Raising a lower bound one operator at a time: 6 electrons in 6 orbitals of ZnFH with its Zn–F bond stretched to 2.00 Å

ZnFH, bent to 120°, with its Zn–F bond stretched from 1.76 to 2.00 Å. Bond lengths in Å: Zn–H 1.58. We keep 6 electrons in 6 localized RHF/def2-SVP orbitals, and freeze the other 34. Filled in the mean field: 1 = σ(Zn–H), 2 = p(F), 3 = σ(Zn–F). Empty: 4 = p(Zn), 5 = σ*(Zn–F), 6 = σ*(Zn–H).

Let a_p and b_p remove an up and a down electron from orbital p, and E_pq = a_p†a_q + b_p†b_q. Then H = Σ h_pq E_pq + ½ Σ (pq|rs) (E_pq E_rs − δ_qr E_ps) is defined by these rounded integrals, with h_pq = h_qp and (pq|rs) = (qp|rs) = (rs|pq). Any others are set to zero. That can drop small repulsion integrals, apart from their mean field, which we add to h. With that and the rounding, this H is only a model of the active space. Energies are in millihartree.
h11 = −1741, h22 = −3144, h33 = −3645, h44 = −1436, h55 = −1760, h66 = −1255, h13 = −44, h15 = −106, h16 = 27, h24 = 203, h35 = 472, h36 = 119, h56 = −255
(11|11) = 500, (11|22) = 181, (11|33) = 207, (11|44) = 296, (11|55) = 253, (11|66) = 492, (22|22) = 861, (22|33) = 759, (22|44) = 252, (22|55) = 398, (22|66) = 202, (33|33) = 917, (33|44) = 284, (33|55) = 463, (33|66) = 230, (44|44) = 360, (44|55) = 307, (44|66) = 304, (55|55) = 368, (55|66) = 266, (66|66) = 524
(13|13) = 2, (14|14) = 30, (15|15) = 16, (16|16) = 128, (23|23) = 89, (24|24) = 18, (25|25) = 15, (34|34) = 6, (35|35) = 94, (36|36) = 8, (45|45) = 30, (46|46) = 35, (56|56) = 20
(11|13) = −13, (11|15) = −14, (11|16) = −108, (11|24) = 11, (11|35) = 17, (11|36) = 20, (11|56) = −29, (22|13) = 4, (22|15) = 28, (22|16) = 18, (22|24) = −93, (22|35) = −167, (22|36) = −48, (22|56) = 44, (33|13) = 6, (33|15) = 34, (33|16) = 23, (33|24) = −68, (33|35) = −190, (33|36) = −57, (33|56) = 52, (44|13) = 6, (44|15) = 7, (44|16) = 32, (44|24) = 12, (44|35) = 18, (44|36) = 5, (44|56) = 5, (55|13) = 7, (55|15) = 18, (55|16) = 22, (55|24) = −12, (55|35) = −28, (55|36) = −13, (55|56) = 18, (66|13) = −12, (66|15) = −4, (66|16) = −129, (66|24) = 10, (66|35) = 13, (66|36) = 20, (66|56) = −30
(12|14) = 3, (12|45) = 2, (12|46) = 3, (13|15) = 3, (13|16) = 11, (13|35) = 4, (13|56) = 4, (14|23) = 6, (14|25) = 3, (14|26) = 3, (14|34) = 6, (14|45) = 12, (14|46) = 31, (15|16) = −4, (15|56) = 13, (16|24) = 2, (16|35) = 3, (16|36) = −9, (16|56) = 15, (23|25) = −22, (23|26) = −5, (23|34) = −5, (23|45) = 18, (23|46) = 7, (24|35) = 32, (24|36) = 8, (24|56) = −4, (25|26) = 3, (25|34) = 7, (25|45) = 4, (25|46) = 3, (26|46) = 3, (34|45) = 9, (34|46) = 7, (35|36) = 22, (35|56) = −10, (36|56) = −3, (45|46) = 15

E₀ is the lowest energy of this finite-basis H for 6 electrons with total spin 0. ⟨H⟩ is linear in the moments γ_pq = ⟨E_pq⟩ and Γ(pq|rs) = ⟨E_pq E_rs⟩ − δ_qr γ_ps, the spin-free one- and two-electron reduced density matrices (RDMs). As H is real, we can take the state to be real, with γ_pq = γ_qp and Γ(pq|rs) = Γ(rs|pq) = Γ(qp|sr). Minimizing ⟨H⟩ over all values of the moments that meet a chosen set of necessary conditions is a semidefinite program, and gives a lower bound (the variational 2-RDM method, or bootstrap).

Our operators are the excitations E_pq, the triplet excitations M_pq = √6 b_p†a_q, the singlet pairs S_pq = b_q a_p + b_p a_q, the triplet pairs T_pq = √6 a_q a_p, the hole pairs S† and T†, and c_p = √2 a_p and c†. The square roots only clear fractions. Averaging a state over all directions of its spin leaves γ and Γ unchanged, so we always do so, for trial states too. Then γ and Γ determine the averages of our operators' products. Normal ordering gives
⟨E_pq†E_rs⟩ = δ_pr γ_qs + Γ(qp|rs)
⟨M_pq†M_rs⟩ = 3δ_pr γ_qs − Γ(qp|rs) − 2Γ(qs|rp)
⟨S_pq†S_rs⟩ = Γ(pr|qs) + Γ(ps|qr)
⟨T_pq†T_rs⟩ = Γ(pr|qs) − Γ(ps|qr)
For holes, add 2δ_pq w_rs + 2δ_rs w_pq − δ_ps w_rq − δ_rq w_ps to each Γ(pq|rs), where w = δ − γ.

The N-representability conditions that we impose are:
- Sum rules, two for the number of electrons and one for the total spin: Σ γ_pp = 6, Σ_r Γ(pq|rr) = 5γ_pq and Σ_r Γ(pr|rq) = −γ_pq.
- Box bounds: 0 ≤ γ_pp ≤ 2, 0 ≤ Γ(pp|qq) ≤ 4, and any other γ is within ±1 and Γ within ±2.
- ⟨A†A⟩ ≥ 0 for each single operator A above.
- The square O†O has ⟨O†O⟩ ≥ 0 for every real combination O of the operators in a chosen basis, so that their moment matrix ⟨A†B⟩ is positive semidefinite. It has a block for each type of operator, and the constant 1 counts as type E. Complete blocks give the P (S, T), Q (S†, T†) and G (E, M) conditions.

This H is small enough to diagonalize, so we do that first. To make a trial state, we take the main kets of the exact lowest state, and optimize and round their amplitudes. This trial state, which we don't normalize, gives an upper bound. In its kets, pq creates the singlet pair a_p†b_q† + a_q†b_p†, and pp creates a_p†b_p†.
ψ = 500|11 22 33⟩ − 55|22 33 66⟩ − 24|11 22 55⟩ − 12|22 33 44⟩ + 11|11 24 33⟩ − 9|11 24 35⟩ − 7|11 22 56⟩ − 7|11 33 44⟩ − 5|22 33 55⟩ + 4|11 22 35⟩ − 4|11 33 55⟩ − 4|13 22 66⟩ − 4|22 33 56⟩ − 3|11 24 36⟩ + 3|13 22 44⟩ − 3|14 25 33⟩ − 3|14 26 33⟩ + 3|15 22 33⟩ + 3|22 55 66⟩ + 2|11 22 36⟩ − 2|11 22 66⟩ + 2|11 23 45⟩ + 2|11 24 55⟩ + |11 24 56⟩ + |11 35 44⟩ + |15 22 36⟩ − |16 24 33⟩ − |24 33 66⟩ + |24 35 66⟩
Its energy is U ≈ −10399.390, and its correlation energy, counted from its first ket, is 23. The orbitals hold 1.97, 2.00, 1.99, 0.00, 0.01 and 0.02 electrons, each rounded separately. By the gap we mean U minus the lower bound, and by a gain or loss a rise or fall of the lower bound. We also solve with complete blocks beforehand, and use that bound and E₀ to judge our progress and decide when to stop.

We start with the operators that come nearest to annihilating ψ, those whose ⟨A†A⟩ in ψ is under 0.5 times its average over all states with this number and spin:
Block E: all but the constant, E11, E22, E33, E41, E42, E43, E51, E52, E53, E61, E62 and E63
Block M: all but M41, M42, M43, M51, M52, M53, M61, M62 and M63
Block S: all but S11, S12, S13, S22, S23 and S33
Block S†: all but S44†, S45†, S46†, S55†, S56† and S66†
Block T: all but T12, T13 and T23
Block T†: all but T45†, T46† and T56†
Block c: c4, c5, c6
Block c†: c1†, c2†, c3†
The bound is then −11422.

At each step we look for single operators or small groups that would rule out the current minimizer, and shortlist them, mainly by cheap estimates that use ψ. We try each candidate by solving again, and keep the one that raises the bound most per operator. Those that we show or work through are picked afterwards: the winner, and a sample that favours large gains and violations. Choices are made before rounding, and ties or very near ties are broken arbitrarily. Gains, losses and computed bounds follow from the rounded gaps, so a very small gain or loss shows as zero. Moments, matrix entries, weights and other diagnostics are each rounded from unrounded values, so they can disagree in the last digits, or show as zero when small. Numbers are computed in floating point unless they are called proved. Proved bounds are rounded outwards, and the windows between them come from the printed numbers, as do percentages. By the minimizer we mean the optimal moments, taken near their analytic centre if they aren't unique.

The dual solution is a certificate: it writes ⟨H⟩ as the bound plus nonnegative terms, such as weighted squares. A term's slack is its value in ψ, so the slacks add up to the gap and show where the bound, or ψ, falls short. In a tight certificate, an operator's square can therefore have a large weight only if the operator nearly annihilates ψ. A certificate's split into squares isn't unique, so squares that we quote in different places can come from different splits.

Step 1. The gap is 1023. We try 28 candidates, and show 9.
Slack in each block or other part of the certificate, leaving out any that rounds to zero: box bounds 1001, single operators 5, E 2, M 3, S 4, S† 6, T 1, T† 1.
(a) The minimizer has Γ(14|34) = −2 (−0.01 in ψ; coefficient 12 in ⟨H⟩, counting every term with this moment), Γ(11|33) = 4, Γ(13|31) = −2 and Γ(44|44) = 0. For O = S44 + 0.8 S13,
⟨O†O⟩ = 2Γ(44|44) + 0.64[Γ(11|33) + Γ(13|31)] + 3.2Γ(14|34) = 0.00 + 1.28 − 6.40 = −5.12, against 1.2 in ψ.
Adding S13 would constrain Γ(16|36), Γ(14|34) and Γ(16|35), whose box-bound terms have slack 36 + 24 + 12 = 72. It gains 64.
(b) The minimizer has Γ(16|35) = −2 (0.00 in ψ; coefficient 6 in ⟨H⟩), Γ(24|35) = −2 (−0.08 in ψ; coefficient 64 in ⟨H⟩), γ33 = 2, γ44 = 0, γ66 = 0, Γ(16|42) = 0, Γ(16|61) = 0, Γ(24|42) = 0 and Γ(35|53) = 0. For O = E16 + E24 + E53,
⟨O†O⟩ = [γ66 + Γ(16|61)] + [γ44 + Γ(24|42)] + [γ33 + Γ(35|53)] + 2Γ(16|42) + 2Γ(16|35) + 2Γ(24|35) = 0.00 + 0.00 + 2.00 + 0.00 − 4.00 − 4.00 = −6.00, against 1.9 in ψ.
Adding E53 would constrain Γ(35|35), Γ(24|35), Γ(35|36) and Γ(16|35), whose box-bound terms have slack 179 + 123 + 87 + 12 = 401. It gains 395.
Gains from other candidates: E41 → 112; M42 → 105; M43 → 166; M53 → 312; M61 → 310; S11 → 347; S55† → 247.
We keep E53, which moves an electron from σ(Zn–F) to σ*(Zn–F). The new certificate has E53 in the square of E35 + 0.68 E24 + 0.47 E36 + 0.25 E53 + …, with weight 188, and its cross terms with E53 supply all of the coefficient 94 of Γ(35|35) in ⟨H⟩.

In tables, O combines the new operators, and perhaps some already in the basis, so that its square has a negative average at the minimizer.

Step 2. The gap is 628. We try 28 candidates, and show 9.
Terms with most slack, taking at most one from each block: 128(2 + Γ(16|16)) has 228; 30(2 + Γ(14|14)) has 59.
The off-diagonal moments that lower the minimizer's energy most, relative to ψ, are Γ(24|33) = 2 (0.09 in ψ; coefficient −136 in ⟨H⟩), Γ(16|16) = −2 (−0.22 in ψ; coefficient 128 in ⟨H⟩), Γ(22|24) = 1.00 (0.04 in ψ; coefficient −186 in ⟨H⟩) and Γ(16|33) = −2 (0.00 in ψ; coefficient 46 in ⟨H⟩).
The minimizer has Γ(34|34) = −2 (0.00 in ψ; coefficient 6 in ⟨H⟩), Γ(33|33) = 1.96 and Γ(44|44) = 0.00. For O = S44 + 0.6 S33,
⟨O†O⟩ = 2Γ(44|44) + 0.72Γ(33|33) + 2.4Γ(34|34) = 0.00 + 1.41 − 4.80 = −3.39, against 1.4 in ψ.
Adding S33 would constrain Γ(36|36) and Γ(34|34), whose box-bound terms have slack 16 + 12 = 28. It gains 29.
Other candidates:
add | O | ⟨O†O⟩ | in ψ | gain
E41 | E26 + E34 + E41 | −6.0 | 1.9 | 108
E61 | E15 − E16 − E61 | −6.0 | 1.6 | 278
M41 | M26 + M34 − M41 | −18 | 5.8 | 97
M53 | M24 − 0.5 M53 | −2.8 | 1.5 | 33
M61 | M15 + M36 + M61 | −18 | 5.9 | 297
S11 | S11 + S44 + S66 | −12 | 3.0 | 336
S13 | S44 + 0.8 S13 | −5.1 | 1.2 | 60
S66† | S11† + S33† + S66† | −12 | 3.1 | 281
We keep S11, which takes a singlet pair from σ(Zn–H). To see why S66 and S11 go together, note that S66|22 33 66⟩ = S11|11 22 33⟩. These kets have amplitudes −55 and 500 in ψ, so they cancel in S66 + 0.11 S11. Its square averages to 0.00062 in ψ, against 0.048 for S66 alone. The new certificate has S11 in the square of S66 + 0.23 S44 + 0.19 S11 + 0.12 S55 + …, with weight 165, and its cross terms with S11 supply all of the coefficient 128 of Γ(16|16) in ⟨H⟩.

Step 3. The gap is 291.5. We try 28 candidates, and show 14.
Slack by part: box bounds 260, E 17, M 3, S 6, S† 4, T 1, T† 1.
(a) The minimizer has Γ(24|24) = −2 (−0.03 in ψ; coefficient 18 in ⟨H⟩) and Γ(14|26) = −2 (−0.02 in ψ; coefficient 6 in ⟨H⟩). For A = M16, B = M24 and C = M42,
⟨A†A⟩ = 3γ66 − 2Γ(11|66) − Γ(16|61) = 0.14
⟨A†B⟩ = −2Γ(12|46) − Γ(16|42) = 0.01, ⟨B†B⟩ = 3γ44 − 2Γ(22|44) − Γ(24|42) = 0.06
⟨A†C⟩ = −2Γ(14|26) − Γ(16|24) = 6, ⟨B†C⟩ = −3Γ(24|24) = 6, ⟨C†C⟩ = 3γ22 − 2Γ(22|44) − Γ(24|42) = 5.73
So O = A + B − C has ⟨O†O⟩ = −18, against 5.8 in ψ.
Adding M42 would constrain Γ(24|24), Γ(24|36), Γ(25|34), Γ(14|26) and 3 more, whose box-bound terms have slack 36 + 32 + 28 + 12 + 24 = 132. It gains 87.4.
(b) The minimizer has Γ(16|36) = 2 (0.02 in ψ; coefficient −18 in ⟨H⟩), γ11 = 1.95, γ66 = 0.06, Γ(16|61) = −0.01 and Γ(36|63) = −0.03. For O = E36 − 0.6 E61,
⟨O†O⟩ = [γ66 + Γ(36|63)] + 0.36[γ11 + Γ(16|61)] − 1.2Γ(16|36) = 0.03 + 0.70 − 2.40 = −1.67, against 0.69 in ψ.
Adding E61 would constrain Γ(16|36) and Γ(16|24), whose box-bound terms have slack 36 + 8 = 44. It gains 43.3.
(c) The minimizer has Γ(34|34) = −2 (0.00 in ψ; coefficient 6 in ⟨H⟩), Γ(24|24) = −2 (−0.03 in ψ; coefficient 18 in ⟨H⟩), γ22 = 1.94, γ33 = 1.96, γ44 = 0.05, Γ(22|22) = 1.89, Γ(23|23) = 0.00, Γ(33|33) = 1.93 and Γ(44|44) = 0.03. For O = S22† + S33† + S44†,
⟨O†O⟩ = [4 − 4γ22 + 2Γ(22|22)] + [4 − 4γ33 + 2Γ(33|33)] + [4 − 4γ44 + 2Γ(44|44)] + 4Γ(23|23) + 4Γ(24|24) + 4Γ(34|34) = 0.02 + 0.02 + 3.86 + 0.00 − 8.00 − 8.00 = −12.10, against 3.9 in ψ.
Adding S44† would constrain Γ(24|24), Γ(14|34) and Γ(34|34), whose box-bound terms have slack 36 + 24 + 12 = 72. It gains 73.6.
Gains from other candidates: E41 → 50.4; E42 → 85.4; E52 → 81.5; E63 → 80.1; M43 → 79.3; M52 → 72.8; M62 → 40.9; S22 → 78.1; S33 → 30.8; S46† → 19.1; S56† → 15.3.
We keep M42, which moves an electron from p(F) to p(Zn) and flips its spin. The new certificate has M42 in the square of M35 + 0.86 M24 + 0.43 M15 − 0.2 M42 + …, with weight 17, and its cross terms with M42 supply all of the coefficient 18 of Γ(24|24) in ⟨H⟩.

Step 4. The gap is 204.1. We try 24 candidates, and show 10.
Slack by part: box bounds 169, E 17, M 7, S 6, S† 4, T 1.
Terms with most slack: 18(2 − Γ(16|36)) has 36; 16(2 + Γ(24|36)) has 32; 15(2 + Γ(25|25)) has 30.
(a) The minimizer has Γ(36|36) = −2 (−0.01 in ψ; coefficient 8 in ⟨H⟩), γ33 = 1.96, γ66 = 0.06, Γ(33|66) = 0.09 and Γ(36|63) = −0.04. For O = M36 − 0.6 M63,
⟨O†O⟩ = [3γ66 − 2Γ(33|66) − Γ(36|63)] + 0.36[3γ33 − 2Γ(33|66) − Γ(36|63)] + 3.6Γ(36|36) = 0.04 + 2.07 − 7.20 = −5.09, against 2.1 in ψ.
Adding M63 would constrain Γ(16|36), Γ(24|36) and Γ(36|36), whose box-bound terms have slack 36 + 32 + 16 = 84. It gains 48.5.
(b) The minimizer has Γ(16|36) = 2 (0.02 in ψ; coefficient −18 in ⟨H⟩), Γ(16|61) = −0.01 and Γ(16|63) = 0.00. For O = E16 − E36 − E63,
⟨O†O⟩ = [γ66 + Γ(16|61)] + [γ66 + Γ(36|63)] + [γ33 + Γ(36|63)] − 2Γ(16|63) − 2Γ(16|36) + 2Γ(36|36) = 0.05 + 0.02 + 1.92 + 0.00 − 4.00 − 4.00 = −6.01, against 1.9 in ψ.
Adding E63 would constrain Γ(16|36), Γ(24|36) and Γ(36|36), whose box-bound terms have slack 36 + 32 + 16 = 84. It gains 80.0.
Gains from other candidates: E41 → 31.4; M43 → 63.4; M52 → 48.4; S13 → 58.9; S44† → 35.5; S55† → 37.1; S66† → 59.3; T45† → 6.5.
We keep E63, which moves an electron from σ(Zn–F) to σ*(Zn–H). The new certificate has E63 in the square of E35 − 0.68 E16 + 0.6 E24 + 0.19 E63 + …, with weight 69, and its cross terms with E63 supply all of the coefficient 16 of Γ(24|36) in ⟨H⟩.

Step 5. The gap is 124.1. We try 25 candidates, and show 12.
(a) The minimizer has Γ(25|26) = −2 (0.00 in ψ; coefficient 6 in ⟨H⟩), γ22 = 1.94, γ66 = 0.07, Γ(22|55) = 0.03, Γ(22|66) = 0.10, Γ(25|52) = −0.02 and Γ(26|62) = −0.05. For O = M26 − 0.6 M52,
⟨O†O⟩ = [3γ66 − 2Γ(22|66) − Γ(26|62)] + 0.36[3γ22 − 2Γ(22|55) − Γ(25|52)] + 3.6Γ(25|26) = 0.06 + 2.08 − 7.20 = −5.06, against 2.1 in ψ.
Adding M52 would constrain Γ(25|25), Γ(25|26) and Γ(15|24), whose box-bound terms have slack 30 + 12 + 6 = 48. It gains 48.3.
(b) The minimizer has Γ(16|24) = −2 (0.00 in ψ; coefficient 4 in ⟨H⟩) and Γ(15|24) = 2 (0.01 in ψ; coefficient 0 in ⟨H⟩). For A = T12†, B = T45† and C = T46†,
⟨A†A⟩ = 6 − 3γ11 − 3γ22 + Γ(11|22) − Γ(12|21) = 0.07
⟨A†B⟩ = Γ(14|25) − Γ(15|24) = −3.04, ⟨B†B⟩ = 6 − 3γ44 − 3γ55 + Γ(44|55) − Γ(45|54) = 5.77
⟨A†C⟩ = Γ(14|26) − Γ(16|24) = 2.72, ⟨B†C⟩ = −3γ56 + Γ(44|56) − Γ(45|64) = −0.02, ⟨C†C⟩ = 6 − 3γ44 − 3γ66 + Γ(44|66) − Γ(46|64) = 5.65
So O = A + 0.4B − 0.4C has ⟨O†O⟩ = −2.7, against 1.9 in ψ.
Adding T45† and T46† would constrain Γ(15|24) and Γ(16|24), whose box-bound terms have slack 6 + 2 = 8. They gain 8.5, and separately they gain 6.7 and 1.6.
(c) For O = E26 + 0.6 E52,
⟨O†O⟩ = [γ66 + Γ(26|62)] + 0.36[γ22 + Γ(25|52)] + 1.2Γ(25|26) = 0.02 + 0.69 − 2.40 = −1.69, against 0.72 in ψ.
Adding E52 would constrain Γ(25|25) and Γ(25|26), whose box-bound terms have slack 30 + 12 = 42. It gains 44.3.
Gains from other candidates: E41 → 31.5; E61 → 7.3; M43 → 35.9; M53 → 2.6; M61 → 6.5; S12 → 6.9; S22 → 40.2; S44† → 35.5; S56† → 12.9.
We keep M52, which moves an electron from p(F) to σ*(Zn–F) and flips its spin.

Step 6. The gap is 75.8. We try 24 candidates, and show 6.
Slack by part: box bounds 38, E 17, M 8, S 7, S† 4, T 1, T† 1.
Terms with most slack: 12(2 + Γ(14|34)) has 24; 6.0(2 + Γ(34|34)) has 12; the square of E35 + 0.47 E24 + 0.22 E53 + 0.2 E36 + … with weight 211 has 12.
Off the diagonal, the energy is lowered most by Γ(14|34) = −2 (−0.01 in ψ; coefficient 12 in ⟨H⟩), Γ(35|35) = −0.29 (−0.10 in ψ; coefficient 94 in ⟨H⟩) and Γ(16|16) = −0.33 (−0.22 in ψ; coefficient 128 in ⟨H⟩).
add | O | ⟨O†O⟩ | in ψ | gain
E43 | E34 + 0.6 E43 | −1.7 | 0.72 | 33.6
M41 | M34 − 0.6 M41 | −5.1 | 2.1 | 26.1
M43 | M34 − 0.6 M43 | −5.1 | 2.2 | 34.3
S12 | S46 + 0.5 S12 | −0.82 | 0.48 | 2.6
S44† | S33† + 0.6 S44† | −3.4 | 1.4 | 37.1
S66† | S11† + 0.2 S66† | −0.10 | 0.035 | 11.9
We keep S44†, which puts a singlet pair into p(Zn).

Step 7. The gap is 38.7. We try 24 candidates, and show 11.
Terms with most slack: the square of E35 + 0.45 E24 + 0.21 E53 + 0.2 E36 + … with weight 216 has 11; the square of S66 + 0.21 S11 + 0.21 S16 + 0.19 S55 + … with weight 127 has 5; the square of S11† − 0.93 S16† + 0.69 S33† + 0.39 S13† + … with weight 46 has 3.7.
(a) The minimizer has Γ(35|35) = −0.31 (−0.10 in ψ; coefficient 94 in ⟨H⟩), Γ(33|33) = 1.928 (1.99 in ψ), γ33 = 1.962, γ55 = 0.04 and Γ(55|55) = 0.02. For O = S33† + 0.2 S55†,
⟨O†O⟩ = [4 − 4γ33 + 2Γ(33|33)] + 0.04[4 − 4γ55 + 2Γ(55|55)] + 0.8Γ(35|35) = 0.008 + 0.155 − 0.248 = −0.085, against 0.094 in ψ.
Adding S55† gains 10.1.
(b) The minimizer has Γ(16|36) = 0.32 (0.02 in ψ; coefficient −18 in ⟨H⟩) and Γ(11|11) = 1.89 (1.97 in ψ). For A = S11†, B = S13† and C = S66†,
⟨A†A⟩ = 4 − 4γ11 + 2Γ(11|11) = 0.02
⟨A†B⟩ = −2γ13 + 2Γ(11|13) = 0.02, ⟨B†B⟩ = 2 − γ11 − γ33 + Γ(11|33) + Γ(13|31) = 0.05
⟨A†C⟩ = 2Γ(16|16) = −0.68, ⟨B†C⟩ = 2Γ(16|36) = 0.63, ⟨C†C⟩ = 4 − 4γ66 + 2Γ(66|66) = 3.85
So O = A − 0.8B + 0.3C has ⟨O†O⟩ = −0.34, against 0.14 in ψ.
Adding S66† gains 12.0.
(c) The minimizer has Γ(16|24) = −2 (0.00 in ψ; coefficient 4 in ⟨H⟩), γ11 = 1.94, γ66 = 0.07, Γ(11|44) = 0.03, Γ(14|26) = 0.65, Γ(14|41) = −0.01, Γ(22|66) = 0.10 and Γ(26|62) = −0.05. For O = M26 − 0.5 M41,
⟨O†O⟩ = [3γ66 − 2Γ(22|66) − Γ(26|62)] + 0.25[3γ11 − 2Γ(11|44) − Γ(14|41)] + [Γ(14|26) + 2Γ(16|24)] = 0.06 + 1.44 − 3.35 = −1.85, against 1.5 in ψ.
Adding M41 gains 3.6.
Gains from other candidates: E41 → 2.8; E42 → 6.5; E51 → 0.6; E61 → 7.3; M61 → 7.7; M62 → 2.6; S13 → 6.0; S45† → 2.0.
We keep S66†, which puts a singlet pair into σ*(Zn–H). Note that S11†|22 33 66⟩ = S66†|11 22 33⟩. These kets have amplitudes −55 and 500 in ψ, so they cancel in S11† + 0.11 S66†. Its square averages to 0.0032 in ψ, against 0.051 for S11† alone. The new certificate has S66† in the square of S11† − 0.41 S16† − 0.27 S13† + 0.14 S66† + …, with weight 124, and its cross terms with S66† supply 70 of the coefficient 128 of Γ(16|16) in ⟨H⟩.

Step 8. The gap is 26.67. We try 24 candidates, and show 10.
Slack by part: box bounds 2.0, E 11.7, M 5.8, S 1.1, S† 5.2, T 0.4, T† 0.5.
Terms with most slack: the square of E35 + 0.46 E24 + 0.2 E53 + 0.16 E44 + … with weight 235 has 11; the square of M15 − 0.89 M44 + 0.77 M16 + 0.69 M24 + … with weight 12 has 2.5; the square of S33† − 0.45 S35† + 0.28 S11† + 0.24 S13† + … with weight 120 has 2.1.
(a) The minimizer has Γ(16|24) = −2 (0.00 in ψ; coefficient 4 in ⟨H⟩), γ22 = 1.96, γ44 = 0.04, Γ(11|44) = 0.01, Γ(14|26) = 0.66, Γ(14|41) = −0.01, Γ(22|66) = 0.06 and Γ(26|62) = −0.02. For O = M14 − 0.5 M62,
⟨O†O⟩ = [3γ44 − 2Γ(11|44) − Γ(14|41)] + 0.25[3γ22 − 2Γ(22|66) − Γ(26|62)] + [Γ(14|26) + 2Γ(16|24)] = 0.11 + 1.45 − 3.34 = −1.78, against 1.5 in ψ.
Adding M62 gains 2.43.
(b) The minimizer has Γ(33|33) = 1.949 (1.99 in ψ), Γ(35|35) = −0.28 (−0.10 in ψ; coefficient 94 in ⟨H⟩), γ33 = 1.973, γ55 = 0.03 and Γ(55|55) = 0.02. For O = S33† + 0.1 S55†,
⟨O†O⟩ = [4 − 4γ33 + 2Γ(33|33)] + 0.01[4 − 4γ55 + 2Γ(55|55)] + 0.4Γ(35|35) = 0.006 + 0.039 − 0.112 = −0.067, against 0.013 in ψ.
Adding S55† gains 8.40.
(c) The minimizer has Γ(11|22) = 3.88, Γ(12|21) = −1.93, Γ(44|66) = 0.03 and Γ(46|64) = −0.02. For O = S46 + 0.5 S12,
⟨O†O⟩ = [Γ(44|66) + Γ(46|64)] + 0.25[Γ(11|22) + Γ(12|21)] + [Γ(14|26) + Γ(16|24)] = 0.01 + 0.49 − 1.34 = −0.84, against 0.48 in ψ.
Adding S12 gains 2.46.
Gains from other candidates: E42 → 8.01; M41 → 3.29; M43 → 0.35; M51 → 1.25; M53 → 3.16; S56† → 1.17; T46† → 2.64.
We keep S55†, which puts a singlet pair into σ*(Zn–F). Note that S33†|11 22 55⟩ = S55†|11 22 33⟩. These kets have amplitudes −24 and 500 in ψ, so they cancel in S33† + 0.048 S55†. Its square averages to 0.0019 in ψ, against 0.011 for S33† alone. The new certificate has S55† in the square of S33† − 0.49 S35† + 0.35 S22† + 0.07 S55† + …, with weight 150, and its cross terms with S55† supply 42 of the coefficient 94 of Γ(35|35) in ⟨H⟩.

Step 9. The gap is 18.27. We try 24 candidates, and show 8.
Slack by part: box bounds 2.0, E 7.0, M 4.9, S 0.3, S† 2.8, T 0.5, T† 0.8.
Terms with most slack: the square of E35 + 0.73 E24 + 0.39 E36 + 0.27 E44 + … with weight 127 has 6.1; the square of M15 − 0.8 M44 + 0.77 M16 − 0.74 M22 + … with weight 13 has 2.2; 1.0(2 + Γ(16|24)) has 2.0.
add | O | ⟨O†O⟩ | in ψ | gain
E42 | E16 + 0.6 E42 | −1.7 | 0.75 | 7.57
E62 | E14 − 0.3 E62 | −0.20 | 0.19 | 1.34
M41 | M26 − 0.5 M41 | −1.8 | 1.5 | 3.15
M62 | M14 − 0.5 M62 | −1.8 | 1.5 | 2.06
S12 | S46 + 0.5 S12 | −0.84 | 0.48 | 2.40
S46† | S12† + 0.5 S46† | −0.83 | 0.48 | 2.41
S56† | S33† + 0.9 S22† + 0.2 S56† + 0.1 S55† | −0.061 | 0.067 | 2.00
T12 | T46 − 0.4 T12 | −1.2 | 1.0 | 1.95
We keep E42, which moves an electron from p(F) to p(Zn). Note that E35|11 24 35⟩ = 2 E42|11 22 33⟩ and E35|11 23 45⟩ = −E42|11 22 33⟩. In ψ, |11 24 35⟩, |11 23 45⟩ and |11 22 33⟩ have amplitudes −9, 2 and 500, so they cancel in E35 + 0.04 E42. Its square averages to 0.0054 in ψ, against 0.0085 for E35 alone. The new certificate has E42 in the square of E35 + 0.26 E36 + 0.13 E24 + 0.08 E42 + …, with weight 269, and its cross terms with E42 supply 42 of the coefficient 64 of Γ(24|35) in ⟨H⟩.

Step 10. The gap is 10.70. We try 24 candidates, and show 9.
Slack by part: E 4.0, M 3.2, S 0.5, S† 2.2, T 0.3, T† 0.5.
Terms with most slack: the square of M35 + 0.52 M16 + 0.5 M15 − 0.39 M22 + … with weight 22 has 2.4; the square of E35 + 0.3 E36 + 0.24 E24 − 0.21 E55 + … with weight 235 has 2.3.
(a) The minimizer has Γ(14|26) = −0.39 (−0.02 in ψ; coefficient 6 in ⟨H⟩), Γ(11|22) = 3.92, Γ(12|21) = −1.96, Γ(16|24) = 0.13, Γ(44|66) = 0.008 and Γ(46|64) = −0.007. For O = S46 + 0.1 S12,
⟨O†O⟩ = [Γ(44|66) + Γ(46|64)] + 0.01[Γ(11|22) + Γ(12|21)] + 0.2[Γ(14|26) + Γ(16|24)] = 0.001 + 0.020 − 0.052 = −0.031, against 0.017 in ψ.
Adding S12 gains 0.63.
(b) The minimizer has Γ(16|35) = −0.18 (0.00 in ψ; coefficient 6 in ⟨H⟩) and Γ(35|36) = −0.09 (−0.03 in ψ; coefficient 44 in ⟨H⟩). For A = S33†, B = S13†, C = S56† and D = S55†,
⟨A†A⟩ = 4 − 4γ33 + 2Γ(33|33) = 0.018
⟨A†B⟩ = −2γ13 + 2Γ(13|33) = 0.004, ⟨B†B⟩ = 2 − γ11 − γ33 + Γ(11|33) + Γ(13|31) = 0.014
⟨A†C⟩ = 2Γ(35|36) = −0.170, ⟨B†C⟩ = Γ(15|36) + Γ(16|35) = −0.21, ⟨C†C⟩ = 2 − γ55 − γ66 + Γ(55|66) + Γ(56|65) = 1.96
⟨A†D⟩ = 2Γ(35|35) = −0.25, ⟨B†D⟩ = 2Γ(15|35) = −0.05, ⟨C†D⟩ = −2γ56 + 2Γ(55|56) = −0.01, ⟨D†D⟩ = 4 − 4γ55 + 2Γ(55|55) = 3.95
So O = A + 0.9B + 0.2C + 0.1D has ⟨O†O⟩ = −0.049, against 0.071 in ψ.
Adding S56† gains 1.97.
Gains from other candidates: E33 → 0.42; E41 → 1.73; E62 → 0.77; M41 → 0.49; M61 → 1.72; S23 → 0.16; T12 → 0.33.
We keep S56†, which puts a singlet pair into σ*(Zn–F) and σ*(Zn–H).

Step 11. The gap is 8.73. We try 24 candidates, and show 9.
(a) The minimizer has Γ(14|26) = −0.36 (−0.02 in ψ; coefficient 6 in ⟨H⟩). For A = M24, B = M16 and C = M61,
⟨A†A⟩ = 3γ44 − 2Γ(22|44) − Γ(24|42) = 0.00
⟨A†B⟩ = −2Γ(12|46) − Γ(16|42) = 0.01, ⟨B†B⟩ = 3γ66 − 2Γ(11|66) − Γ(16|61) = 0.09
⟨A†C⟩ = −2Γ(14|26) − Γ(16|24) = 0.60, ⟨B†C⟩ = −3Γ(16|16) = 0.70, ⟨C†C⟩ = 3γ11 − 2Γ(11|66) − Γ(16|61) = 5.90
So O = A + 0.6B − 0.2C has ⟨O†O⟩ = −0.13, against 0.10 in ψ.
Adding M61 gains 1.13.
(b) The minimizer has Γ(22|33) = 3.94 (3.98 in ψ) and Γ(25|34) = −0.06 (0.03 in ψ; coefficient 14 in ⟨H⟩). For A = S23† and B = S45†,
⟨A†A⟩ = 2 − γ22 − γ33 + Γ(22|33) + Γ(23|32) = 0.002
⟨A†B⟩ = Γ(24|35) + Γ(25|34) = −0.19, ⟨B†B⟩ = 2 − γ44 − γ55 + Γ(44|55) + Γ(45|54) = 1.98
So O = A + 0.1B has ⟨O†O⟩ = −0.016, against 0.011 in ψ.
Adding S45† gains 1.08.
(c) The minimizer has Γ(14|26) = −0.36 (−0.02 in ψ; coefficient 6 in ⟨H⟩), γ11 = 1.97, γ66 = 0.031, Γ(14|41) = 0.00 and Γ(26|62) = −0.024. For O = E26 + 0.2 E41,
⟨O†O⟩ = [γ66 + Γ(26|62)] + 0.04[γ11 + Γ(14|41)] + 0.4Γ(14|26) = 0.007 + 0.079 − 0.144 = −0.058, against 0.071 in ψ.
Adding E41 gains 1.07.
Gains from other candidates: E52 → 0.13; M51 → 0.19; M53 → 0.62; S12 → 0.54; T12 → 0.12; T46† → 0.31.
We keep M61, which moves an electron from σ(Zn–H) to σ*(Zn–H) and flips its spin. Note that M16|22 33 66⟩ = −M61|11 22 33⟩. These kets have amplitudes −55 and 500 in ψ, so they cancel in M16 − 0.11 M61. Its square averages to 0.0011 in ψ, against 0.073 for M16 alone.

Step 12. The gap is 7.60. We try 24 candidates, and show 10.
Terms with most slack: the square of E35 + 0.36 E24 − 0.26 E55 + 0.24 E36 + … with weight 181 has 1.6; the square of M35 + 0.66 M33 + 0.52 M15 + 0.42 M24 + … with weight 30 has 1.2.
(a) The minimizer has Γ(22|44) = 0.023 (0.006 in ψ) and Γ(25|34) = −0.08 (0.03 in ψ; coefficient 14 in ⟨H⟩). For A = M24 and B = M53,
⟨A†A⟩ = 3γ44 − 2Γ(22|44) − Γ(24|42) = 0.006
⟨A†B⟩ = −Γ(24|35) − 2Γ(25|34) = 0.29, ⟨B†B⟩ = 3γ33 − 2Γ(33|55) − Γ(35|53) = 5.94
So O = A − 0.05B has ⟨O†O⟩ = −0.0082, against 0.014 in ψ.
Adding M53 gains 0.85.
(b) The minimizer has Γ(22|33) = 3.94 (3.98 in ψ) and Γ(25|34) = −0.08 (0.03 in ψ; coefficient 14 in ⟨H⟩). For A = S23† and B = S45†,
⟨A†A⟩ = 2 − γ22 − γ33 + Γ(22|33) + Γ(23|32) = 0.002
⟨A†B⟩ = Γ(24|35) + Γ(25|34) = −0.21, ⟨B†B⟩ = 2 − γ44 − γ55 + Γ(44|55) + Γ(45|54) = 1.98
So O = A + 0.1B has ⟨O†O⟩ = −0.020, against 0.011 in ψ.
Adding S45† gains 1.53.
(c) The minimizer has Γ(16|35) = −0.16 (0.00 in ψ; coefficient 6 in ⟨H⟩). For A = E16, B = E35, C = E61 and D = E53,
⟨A†A⟩ = γ66 + Γ(16|61) = 0.028
⟨A†B⟩ = Γ(16|53) = 0.001, ⟨B†B⟩ = γ55 + Γ(35|53) = 0.020
⟨A†C⟩ = Γ(16|16) = −0.22, ⟨B†C⟩ = Γ(16|35) = −0.16, ⟨C†C⟩ = γ11 + Γ(16|61) = 1.97
⟨A†D⟩ = Γ(16|35) = −0.16, ⟨B†D⟩ = Γ(35|35) = −0.14, ⟨C†D⟩ = Γ(16|53) = 0.00, ⟨D†D⟩ = γ33 + Γ(35|53) = 1.99
So O = A + 0.9B + 0.2C + 0.1D has ⟨O†O⟩ = −0.058, against 0.024 in ψ.
Adding E61 gains 0.50.
Gains from other candidates: the constant → 0.50; E52 → 0.22; M51 → 0.41; M63 → 0.32; S23 → 0.33; T23 → 0.01; T46† → 0.12.
We keep S45†, which puts a singlet pair into p(Zn) and σ*(Zn–F). The new certificate has S45† in the square of S23† + 0.32 S12† + 0.18 S14† + 0.05 S45† + …, with weight 127, and its cross terms with S45† supply 13 of the coefficient 14 of Γ(25|34) in ⟨H⟩.

Step 13. The gap is 6.07. We try 25 candidates, and show 6.
add | O | ⟨O†O⟩ | in ψ | gain
E11 | E35 + 0.5 E24 + 0.1 E42 + 0.1 E53 − 0.07 E11 | −0.016 | 0.019 | 0.92
E22 | E35 + 0.6 E24 − 0.1 E22 + 0.1 E42 + 0.1 E53 | −0.018 | 0.033 | 1.00
E33 | E35 + 0.6 E24 − 0.1 E33 + 0.1 E42 + 0.1 E53 | −0.018 | 0.033 | 1.02
E61 | E16 + 0.9 E35 + 0.2 E61 + 0.1 E53 | −0.033 | 0.024 | 0.36
M51 | M24 − 0.8 M31 + 0.4 M36 − 0.1 M51 | −0.012 | 0.063 | 0.22
S13 | S66 − 0.7 S44 − 0.6 S56 + 0.1 S11 − 0.1 S13 | −0.016 | 0.013 | 0.37
We keep E33, which counts the electrons in σ(Zn–F). The sum E33 + E55 counts the electrons in σ(Zn–F) and σ*(Zn–F) together, and that number fluctuates much less than its parts: its variance is 0.0018 in ψ, against 0.013 for E33 alone.

Steps 14 to 16, showing only what we keep:
step | gap | add | O | ⟨O†O⟩ | in ψ | gain
14 | 5.05 | E11 | E55 − 0.8 E11 + 0.8 E33 − 0.8 E44 − 0.6 E66 | −0.030 | 0.0083 | 1.44
15 | 3.61 | E41 | E25 + E26 + 0.1 E41 | −0.025 | 0.013 | 0.82
16 | 2.793 | E61 | E16 + 0.9 E35 + 0.2 E61 + 0.1 E53 | −0.034 | 0.024 | 0.418

With 16 operators added, the bound is −10401.765 and the gap is 2.375. We stop here to keep the program small.

Gains from completing one block: E → 0.273; M → 0.530; S → 0.407; S† → 0.012; T → 0.000; T† → 0.099.
Completing every block, which gives all of P, Q and G, would leave a gap of 1.097. Adding the T1 and T2 conditions as well, ⟨O†O + OO†⟩ ≥ 0 for every cubic O, would leave 0.180.

The sum-of-squares certificate for the conditions that we chose, rounded to rational numbers and verified in exact arithmetic, proves E₀ ≥ −10401.766. These are some of its main squares:
weight | operator | slack
333 | E35 + 0.25 E36 + 0.2 E24 − 0.14 E33 + … | 0.23
233 | S33† − 0.21 S35† + 0.13 S22† − 0.07 S36† + … | 0.08
147 | S11† − 0.2 S16† + 0.11 S66† − 0.1 S13† + … | 0.11
66 | S66 − 0.43 S56 + 0.3 S44 + 0.14 S55 + … | 0.04
51 | E16 − 0.64 E36 + 0.12 E61 − 0.11 E15 + … | 0.04
38 | E55 − 0.9 E11 + 0.9 E33 − 0.86 E66 + … | 0.15
Since E35 takes an electron from the nearly empty σ*(Zn–F), it nearly annihilates ψ, and its square averages to only 0.0085 there.

With the trial state, we have proved −10401.766 ≤ E₀ ≤ −10399.389, a window of 2.377, or 10% of ψ's correlation energy. Our earlier diagonalization gave E₀ ≈ −10399.563, so the lower bound is off by 2.203 and the upper by 0.174.